Free energy of the Ising model with couplings of both signs on the square lattice with two types of bond

The infinite square lattice has sites A and B in each cell (x,y). With a bare letter meaning cell 0, the bonds of type 1 are the translates of A–A(0,1) and A–B; those of type 2 are the translates of A–B(−1,0) and B–B(0,1). Each site has a spin + or −, and δᵢⱼ is 1 for equal spins and 0 otherwise. The Boltzmann weight has a factor (2/3)^δᵢⱼ for each bond of type 1 and 4^δᵢⱼ for each bond of type 2. Up to a shift of the energy's zero, that is H = −ΣJσᵢσⱼ with βJ₁ = −0.203 and βJ₂ = 0.693. Z sums these weights on a box of N sites with free boundaries. Bound p = lim (ln Z)/N, which is −βf per site.

Bounds are rounded outwards (lower ones down, upper ones up). Gaps and percentages come from the printed numbers, unless stated otherwise.

Label sublattices by x mod 2, and give the states +, − independent probabilities (2/9, 7/9) on A₀; (7/9, 2/9) on A₁; (32/33, 1/33) on B₀; (1/33, 32/33) on B₁. By Gibbs–Bogoliubov, p is at least any state's entropy plus its mean log weight, here 0.33275 + 0.44669 ln(2/3) + 0.85109 ln 4, so p ≥ 1.3314.

Order the sites by y, then x, then letter, and write the weight as a product of one factor W per site, which depends on that site and on a few earlier ones, its shield. Summing over the last site turns its W into a number R(shield), and so on backwards, so each site multiplies Z by between min R and max R. Moving a positive factor from some sites in one W to their translates in another leaves p unchanged, and can make R more even. Each site is numbered 0, and its shield 1, 2, … is the first k of its list.
A: B(−1,0), A(0,−1), B(0,−1), A(1,−1), B(1,−1), A(−1,0), B(−2,0), A(2,−1), B(2,−1), A(−2,0), B(−3,0), A(3,−1)
B: A, B(0,−1), A(1,−1), B(1,−1), B(−1,0), A(2,−1), B(2,−1), A(−1,0), B(−2,0), A(3,−1), B(3,−1), A(−2,0)
Shield states are listed up to reversing all spins.

With nothing moved, only the sites that interact with site 0 matter.
A: W = (2/3)^δ₀₂ · 4^δ₀₁, so R(++) = 8/3 + 1 = 11/3, R(+−) = 4 + 2/3 = 14/3.
B: W = (2/3)^δ₀₁ · 4^δ₀₂, so R(++) = 8/3 + 1 = 11/3, R(+−) = 2/3 + 4 = 14/3.
Hence 11/3 × 11/3 ≤ e^(2p) ≤ 14/3 × 14/3, and 1.299 ≤ p ≤ 1.541.

At k = 3, move factors from 1,2 of A to 0,3 of B; 2,3 of A to 1,0 of B; 1,2 of B to 0,3 of A and 2,3 of B to 1,0 of A.
A: W = (2/3)^δ₀₂ · 4^δ₀₁ · (5/4)^(−δ₀₃ + δ₁₂) · (27/28)^δ₂₃ · (7/8)^δ₀₁, so R(+++) = 9/4 + 135/112 = 387/112, R(++−) = 35/12 + 1 = 47/12, R(+−+) = 14/5 + 2/3 = 52/15, R(+−−) = 27/8 + 18/35 = 1089/280.
B: W = (2/3)^δ₀₁ · 4^δ₀₂ · (4/5)^(δ₀₃ − δ₁₂) · (28/27)^δ₀₁ · (8/7)^δ₂₃, so R(+++) = 3.160 + 1.429 = 4.589, R(++−) = 3.457 + 1 = 4.457, R(+−+) = 0.553 + 4.000 = 4.553, R(+−−) = 0.790 + 3.657 = 4.447.
Hence, rounding outwards, 387/112 × 4.447 ≤ e^(2p) ≤ 47/12 × 4.590, and 1.366 ≤ p ≤ 1.445.

At k = 4, move factors from 1,2 of A to 0,3 of B; 1,3 of A to 0,4 of B; 2,3 of A to 1,0 of B; 1,2 of B to 0,3 of A; 2,3 of B to 1,0 of A and 3,4 of B to 1,0 of B.
A: W = (2/3)^δ₀₂ · 4^δ₀₁ · (51/41)^δ₁₂ · (39/35)^δ₁₃ · (34/35)^δ₂₃ · (9/11)^δ₀₃ · (13/15)^δ₀₁, so R(++++) = R(+++−) = 2.546 + 1.346 = 3.892, R(++−+) = R(++−−) = 2.875 + 1.018 = 3.893, R(+−++) = R(+−+−) = 3.1605 + 0.7429 ≈ 3.903, R(+−−+) = R(+−−−) = 3.36762 + 0.52987 ≈ 3.897.
B: W = (2/3)^δ₀₁ · 4^δ₀₂ · (41/51)^δ₀₃ · (35/39)^δ₀₄ · (35/34)^δ₀₁ · (11/9)^δ₁₂ · (15/13)^δ₂₃ · (51/50)^(δ₀₁ − δ₃₄), so R(++++) = 4.176, R(+++−) = 3.174 + 1.266 = 4.440, R(++−+) = 3.071 + 0.983 = 4.054, R(++−−) = 4.220, R(+−++) = 4.417, R(+−+−) = 4.152, R(+−−+) = 4.435, R(+−−−) = 4.056.
Hence, rounding outwards, 3.892 × 4.053 ≤ e^(2p) ≤ 3.904 × 4.441, and 1.379 ≤ p ≤ 1.427.

Next, arbitrary moved factors are optimized for each side separately, the lower one by a local search. The upper bound is then the Markov entropy decomposition, which replaces the entropy per site by that of a site given its shield. Gaps are relative to Δ = p − 1.1836, the gain over uniformly random states, which is 0.224 at the midpoint of the best bounds.
k | shield states | p ≥ | p ≤ | gap/Δ | time
2 | 4 | 1.299 | 1.541 | 108% | 0.07 s
3 | 8 | 1.378 | 1.431 | 24% | 0.09 s
4 | 16 | 1.393 | 1.421 | 13% | 0.09 s
5 | 32 | 1.4028 | 1.4115 | 3.9% | 0.09 s
6 | 64 | 1.4031 | 1.4111 | 3.6% | 0.1 s
8 | 256 | 1.4054 | 1.4090 | 1.6% | 0.2 s
10 | 1,024 | 1.4066 | 1.4078 | 0.54% | 0.5 s
12 | 4,096 | 1.40691 | 1.40751 | 0.27% | 16 s

Adding B(0,−1) for A and A(1,−1) for B at k = 3 divides the gap by 4.6, while adding A(−1,0) for A and A(2,−1) for B at k = 6 removes 8.0% of it. The table's lower bounds first beat the product state's at k = 3. The Bethe approximation, 1.4271, lies 8.7% of Δ above the best upper bound. At k = 8, the upper bound is 1.541 with nothing moved, no better with one-site factors, 1.4096 with pairs, no better with triples and 1.4090 with four-site factors, as with all factors. Leaving one site that doesn't interact with site 0 out of a k = 8 shield raises the unrounded upper bound by these shares of Δ: for A, B(0,−1) 13%, A(1,−1) 1.1%, B(1,−1) 1.2%, A(−1,0) 0.24%, B(−2,0) 0.29%, A(2,−1) 0.033%; for B, A(1,−1) 30%, B(1,−1) 6.5%, B(−1,0) 4.2%, A(2,−1) 0.79%, B(2,−1) 0.70%, A(−1,0) 0.073%.

The local distribution that attains the k = 12 upper bound has, uncertified, ⟨δᵢⱼ⟩ = 0.449 on type 1 and ⟨δᵢⱼ⟩ = 0.773 on type 2, against 0.447 and 0.851 in the product state. With the weight 4^(δᵢⱼ) changed to w^(δᵢⱼ), w = 80/21 gives p ≤ 1.36996 and w = 21/5 gives p ≤ 1.44543. As p is convex in ln w, with slope ⟨δᵢⱼ⟩ on type 2, chords to p ≥ 1.40691 prove 0.757 ≤ ⟨δᵢⱼ⟩ ≤ 0.790, averaged over bonds of type 2.